Three to six bosons with an exponential well in two dimensions: energy bounds

N bosons move in the two-dimensional continuum at zero total momentum, with H = Σpᵢ²/2m + Σv(rᵢⱼ) and
v(r) = −10 exp(−r).
Units are ħ = m = 1. Bound the ground-state energy E for N = 3 to 6, and decide which clusters are stable.

Bounds and ranges are rounded outwards (lower ends down, upper ends up), with pair levels rounded down, and ⟨h⟩ and its terms up. Percentages come from the printed numbers, and those after ≤ are rounded up.

Pair bounds. E is at least the number of pairs times the lowest level of h = −a∇² + v. Dropping each pair's overall motion gives a = 1/(N − 1); the Hall–Post identity Σ(pᵢ − pⱼ)² = NΣpᵢ² − (Σpᵢ)² drops nothing and gives a = 2/N. From above, exp(−Σrᵢⱼ²/2Ns) gives each pair ⟨h⟩ = a/2s + ⟨v⟩. Percentages are gaps to the best upper bound, relative to its size.

N = 3. With a = 0.5, E ≥ 3 × (−4.7511) = −14.2533 (9.7%); with a ≈ 0.6667, E ≥ 3 × (−4.3456) = −13.0368 (0.34%, <0.01 s). At s = 0.227, E ≤ 3 × (1.469 − 5.760) = −12.873; a function of Σrᵢⱼ² reaches −12.974.

N = 4. With a ≈ 0.3333, E ≥ 6 × (−5.292) = −31.752 (12%); with a = 0.5, E ≥ 6 × (−4.752) = −28.512 (0.43%, 0.01 s). At s = 0.178, E ≤ 6 × (1.405 − 6.109) = −28.224; a function of Σrᵢⱼ² reaches −28.351.

N = 5. With a = 0.25, E ≥ 10 × (−5.651) = −56.510 (12%); with a = 0.4, E ≥ 10 × (−5.054) = −50.540 (0.44%, 0.02 s). At s = 0.148, E ≤ 10 × (1.352 − 6.363) = −50.110; a function of Σrᵢⱼ² reaches −50.260.

N = 6. With a = 0.2, E ≥ 15 × (−5.915) = −88.725 (12%); with a ≈ 0.3333, E ≥ 15 × (−5.292) = −79.380 (0.40%, 0.01 s). At s = 0.128, E ≤ 15 × (1.303 − 6.555) = −78.780; a function of Σrᵢⱼ² reaches −78.963.

Upper bounds from sums of K Gaussians exp(−Σcᵢⱼrᵢⱼ²), symmetrized as needed:
system | K | E ≤ | gap to the best lower bound | time
N = 3 | 1 | −12.87 | 1.3% | 0.01 s
N = 3 | 4 | −12.992 | 0.34% | 0.1 s
N = 3 | 12 | −12.992 | 0.34% | 0.5 s
N = 3 | 32 | −12.992 | 0.34% | 2.5 s
N = 4 | 1 | −28.23 | 0.99% | 0.02 s
N = 4 | 4 | −28.39 | 0.43% | 0.4 s
N = 4 | 10 | −28.39 | 0.43% | 2.0 s
N = 4 | 24 | −28.39 | 0.43% | 8.9 s
N = 5 | 1 | −50.11 | 0.85% | 0.04 s
N = 5 | 2 | −50.32 | 0.44% | 0.8 s
N = 5 | 6 | −50.32 | 0.44% | 6.8 s
N = 5 | 14 | −50.32 | 0.44% | 33 s
N = 6 | 1 | −78.80 | 0.73% | 0.3 s
N = 6 | 2 | −79.06 | 0.40% | 9.6 s
N = 6 | 4 | −79.06 | 0.40% | 33 s
N = 6 | 7 | −79.06 | 0.40% | 97 s
Temple's inequality is not used, as it needs ⟨H²⟩, which for this potential and these states was not available in closed form.

Uncertified moments, in h's lowest level / in the last trial state:
N | ⟨T⟩ | rms r | R: probability of r < R
3 | 4.317 / 4.340 | 0.6985 / 0.6911 | 0.2: 0.097 / 0.094; 0.54: 0.495 / 0.489; 1.3: 0.956 / 0.962
4 | 8.272 / 8.331 | 0.6161 / 0.6077 | 0.18: 0.100 / 0.094; 0.48: 0.497 / 0.488; 1.1: 0.947 / 0.955
5 | 13.28 / 13.38 | 0.5605 / 0.5523 | 0.16: 0.095 / 0.089; 0.44: 0.500 / 0.490; 1: 0.947 / 0.956
6 | 19.26 / 19.41 | 0.5195 / 0.5118 | 0.15: 0.096 / 0.089; 0.41: 0.501 / 0.491; 0.93: 0.948 / 0.958
Dividing ⟨h⟩'s excess by h's even-parity gap bounds the chance that a pair is outside that level: (−4.33066 + 4.3456)/3.5510 ≤ 0.43% for N = 3, (−4.7316 + 4.752)/3.562 ≤ 0.58% for N = 4, (−5.0320 + 5.054)/3.532 ≤ 0.63% for N = 5 and (−5.2706 + 5.292)/3.486 ≤ 0.62% for N = 6.

Results. Two particles have energy in [−3.7476, −3.7475]. For N = 3, −13.0368 ≤ E ≤ −12.992: it is 9.244 to 9.290 below its lowest break-up threshold. For N = 4, −28.512 ≤ E ≤ −28.39: it is 15.35 to 15.52 below its lowest break-up threshold. For N = 5, −50.540 ≤ E ≤ −50.32: it is 21.80 to 22.15 below its lowest break-up threshold. For N = 6, −79.380 ≤ E ≤ −79.06: it is 28.52 to 29.06 below its lowest break-up threshold.